Certifying the spin gap of a ring of 5 sites in the attractive Hubbard model

The five sites have one orbital each, and the five bonds are 1–2–3–4–5 and 1–5. The Hamiltonian is H = −t Σ hᵢⱼ + U Σ nᵢ↑nᵢ↓, where hᵢⱼ = Σσ (c†ᵢσ cⱼσ + h.c.) hops along a bond. Here t = 1 and U = −4, so energies are in units of t.

For four electrons in this finite lattice model, E(S) is the lowest energy with total spin S. Which spin lies lowest, and by how much?

Bounds are rounded outwards (lower ones down, upper ones up). Gaps and percentages come from the rounded numbers.

The one-electron levels are −2, −0.618 (twice) and 1.618 (twice), so four free electrons leave an open shell, with two in the two orbitals at −0.618. Lieb's theorem for attraction gives a singlet ground state, but not the size of the gap.

S | multiplets | free electrons | E(S) ≤ (numerical eigenvector)
0 | 50 | −5.24 | −10.624
1 | 45 | −5.24 | −8.229
2 | 5 | −1.62 | −1.618

The trial states suggest Δ = E(1) − E(0) ≈ 2.395, but a positive lower bound on Δ needs a lower bound on E(1) above −10.624. We minimize ⟨H⟩ over moments for which ⟨A†B⟩ is a positive semidefinite matrix, and verify the dual solution in interval arithmetic. The sector enters as ⟨A†Z⟩ = 0 for Z = Σnᵢ − 4 and the total Sᶻ − S and S⁺, which annihilate a multiplet's top state. Operators that lead to an impossible sector are set to annihilate the state. Moments are averaged over the 10 permutations of the sites that preserve H. Rung 0 draws A and B from 1, cᵢσ, nᵢ, nᵢ↑nᵢ↓, cᵢ↑cᵢ↓ and the spins Sᵢ, and each later rung adds a family, all together with adjoints, spin-rotated images and i ↔ j.

rung | added | moments | seconds | E(0) ≥ | E(1) ≥ | Δ ≥ | Δ ≤
0 | – | 14 and 23 | 0.04 | −13.237 | −9.237 | 1.387 | 5.008
1 | nᵢ↓cᵢ↑ on the 5 sites | 18 and 31 | 0.05 | −11.050 | −8.414 | 2.210 | 2.821
2 | c†ⱼ↓cᵢ↑cᵢ↓ on the 5 bonds | 30 and 54 | 0.07 | −11.006 | −8.380 | 2.244 | 2.777
3 | nᵢcⱼ↑ on the 5 bonds | 46 and 85 | 0.1 | −10.700 | −8.256 | 2.368 | 2.471
4 | c†ᵢσ cⱼσ′ and cᵢσ cⱼσ′ on the 5 bonds | 59 and 116 | 0.2 | −10.700 | −8.254 | 2.370 | 2.471
5 | c†ₖ↓cᵢ↑cᵢ↓ on the 5 pairs i, k two bonds apart | 71 and 141 | 0.3 | −10.663 | −8.245 | 2.379 | 2.434
6 | nᵢcₖ↑ on the 5 pairs i, k two bonds apart | 75 and 151 | 0.4 | −10.643 | −8.235 | 2.389 | 2.414

Rung 0 is the first to prove Δ > 0, and the last bracket is 1.0% as wide as the expected gap. For the other spins, a certified diagonalization gives E(2) ≥ −1.619. So the ground state is a singlet, and these bounds put every other spin at least 2.389 higher. Here the sectors are small enough for verified Cholesky factorizations of H − E. With the numerical eigenvectors they give −10.6246 ≤ E(0) ≤ −10.6245 and −8.2299 ≤ E(1) ≤ −8.2298, so 2.3946 ≤ Δ ≤ 2.3948. The differences of each rung's two lower bounds, 2.636, 2.626, 2.444, 2.446, 2.418 and 2.408 from rung 1 on, are only estimates. At rung 6, a rotation-invariant mixture with only ⟨S²⟩ ≥ 2 has 75 moments and gives E(1) ≥ −9.610, a loss of 1.375. Keeping Sᶻ = 1 but dropping the condition on S⁺ gives −8.235, with no loss at these digits.

Some uncertified moments at rung 6, beside the symmetry-averaged trial states', are:

moment | S = 0, optimum | S = 0, trial | S = 1, optimum | S = 1, trial
⟨Sᶻ₁⟩ | 0.000 | 0.000 | 0.200 | 0.200
⟨h₁₂⟩ | 0.849 | 0.840 | 0.960 | 0.961
electrons per orbital at −2.000 | 1.760 | 1.741 | 1.893 | 1.895
electrons per orbital at −0.618 | 0.973 | 0.978 | 0.989 | 0.988
electrons per orbital at 1.618 | 0.147 | 0.151 | 0.064 | 0.064

For other values of U the first rungs give these lower bounds on Δ.

U | E(0) ≤ | E(1) ≤ | difference | rung 1 | rung 2 | rung 3 | rung 4 | rung 5 | rung 6
−8 | −17.579 | −11.850 | 5.729 | 5.408 | 5.456 | 5.653 | 5.662 | 5.685 | 5.712
−2 | −7.630 | −6.605 | 1.025 | 0.948 | 0.969 | 1.016 | 1.018 | 1.021 | 1.023
1 | −4.536 | −4.684 | −0.148 | −0.183 | −0.168 | −0.153 | −0.151 | −0.149 | −0.149
2 | −4.012 | −4.229 | −0.217 | −0.349 | −0.292 | −0.238 | −0.235 | −0.224 | −0.220
4 | −3.330 | −3.582 | −0.252 | −0.582 | −0.470 | −0.343 | −0.322 | −0.284 | −0.267
8 | −2.670 | −2.933 | −0.263 | −0.827 | −0.716 | −0.419 | −0.368 | −0.325 | −0.298
16 | −2.250 | −2.491 | −0.241 | −0.946 | −0.901 | −0.375 | −0.308 | −0.288 | −0.265